Symmetry sectors of spinless fermions on a bow tie

The bonds ⟨ij⟩ are 1–2, 1–3, 2–3, 3–4, 3–5, 4–5. N fermions have H = Σ [V nᵢnⱼ − t(cᵢ†cⱼ + cⱼ†cᵢ)]. Enclose the lowest eigenvalue E₀, and find its symmetry, for
  (a) N = 2; t = 1 on 1–2, 4–5 and −1 elsewhere; V = 6
  (b) N = 2; t = 3; V = −2 on 1–2, 4–5 and −4 elsewhere
  (c) N = 2; t = 1; V = 3
  (d) N = 2; t = 1 on 1–2, 4–5 and −1 elsewhere; V = −2

The distance from E₀ to the levels of any other sector is rounded down.

(a) Label each site by its occupation, and order the creation operators by site. A symmetry relabels them, and reordering gives a sign. Split the 10 states by their signs under the site swap (1 2)(4 5) and the site swap (1 4)(2 5). In a sector, the amplitudes of a few configurations fix the rest, and each row below gives Hψ at one of them.

Sector (+ +), on 10100: one level, 5.

Sector (+ −), on 10100, 10010, 10001: [[5, 1, 1], [2, 0, −2], [2, −2, 0]]. Its characteristic polynomial is x³ − 5x² − 8x + 28 = (x − 2)(x² − 3x − 14). The lowest root is 3/2 − √65/2 ≈ −2.5311.

Sector (− +), on 11000, 10100, 10001: [[6, 2, 0], [1, 7, 1], [0, 2, 0]]. Each diagonal entry, less the sizes of the rest of its row, gives the start of a Gershgorin disc: 4, 5, −2. So no level is below −2.

Sector (− −), on 11000, 10100, 10010: [[6, 2, 0], [1, 7, 1], [0, 2, 0]]. Gershgorin's discs start at 4, 5, −2. So no level is below −2.

So E₀ = 3/2 − √65/2 ≈ −2.5311, in sector (+ −). Every level of the other sectors is at least 0.53 higher. A bound from the fully symmetric sector alone would have been false.

(b) Split the 10 states by their signs under the site swap (1 2)(4 5) and the site swap (1 4)(2 5).

Sector (+ +), on 10100: one level, −7.

Sector (+ −), on 10100, 10010, 10001: [[−7, −3, −3], [−6, 0, −6], [−6, −6, 0]]. Its polynomial is x³ + 7x² − 72x − 36 = (x − 6)(x² + 13x + 6). The lowest root is −13/2 − √145/2 ≈ −12.5208.

Sector (− +), on 11000, 10100, 10001: [[−2, −6, 0], [−3, −1, −3], [0, −6, 0]]. Gershgorin's discs start at −8, −7, −6. So no level is below −8.

Sector (− −), on 11000, 10100, 10010: [[−2, −6, 0], [−3, −1, −3], [0, −6, 0]]. Gershgorin's discs start at −8, −7, −6. So no level is below −8.

So E₀ = −13/2 − √145/2 ≈ −12.5208, in sector (+ −). Every level of the other sectors is at least 4.52 higher. A bound from the fully symmetric sector alone would have been false.

(c) Split the 10 states by their signs under the site swap (1 2)(4 5) and the site swap (1 4)(2 5).

Sector (+ +), on 10100: one level, 2.

Sector (+ −), on 10100, 10010, 10001: [[2, −1, −1], [−2, 0, −2], [−2, −2, 0]]. Its polynomial is x³ − 2x² − 8x + 16 = (x − 2)(x² − 8). The lowest root is −2√2 ≈ −2.8284.

Sector (− +), on 11000, 10100, 10001: [[3, −2, 0], [−1, 4, −1], [0, −2, 0]]. Gershgorin's discs start at 1, 2, −2. So no level is below −2.

Sector (− −), on 11000, 10100, 10010: [[3, −2, 0], [−1, 4, −1], [0, −2, 0]]. Gershgorin's discs start at 1, 2, −2. So no level is below −2.

So E₀ = −2√2 ≈ −2.8284, in sector (+ −). Every level of the other sectors is at least 0.82 higher. A bound from the fully symmetric sector alone would have been false.

(d) Split the 10 states by their signs under the site swap (1 2)(4 5) and the site swap (1 4)(2 5).

Sector (+ +), on 10100: one level, −3.

Sector (+ −), on 10100, 10010, 10001: [[−3, 1, 1], [2, 0, −2], [2, −2, 0]]. Its polynomial is x³ + 3x² − 8x − 4 = (x − 2)(x² + 5x + 2). The lowest root is −5/2 − √17/2 ≈ −4.5616.

Sector (− +), on 11000, 10100, 10001: [[−2, 2, 0], [1, −1, 1], [0, 2, 0]]. Gershgorin's discs start at −4, −3, −2. So no level is below −4.

Sector (− −), on 11000, 10100, 10010: [[−2, 2, 0], [1, −1, 1], [0, 2, 0]]. Gershgorin's discs start at −4, −3, −2. So no level is below −4.

So E₀ = −5/2 − √17/2 ≈ −4.5616, in sector (+ −). Every level of the other sectors is at least 0.56 higher. A bound from the fully symmetric sector alone would have been false.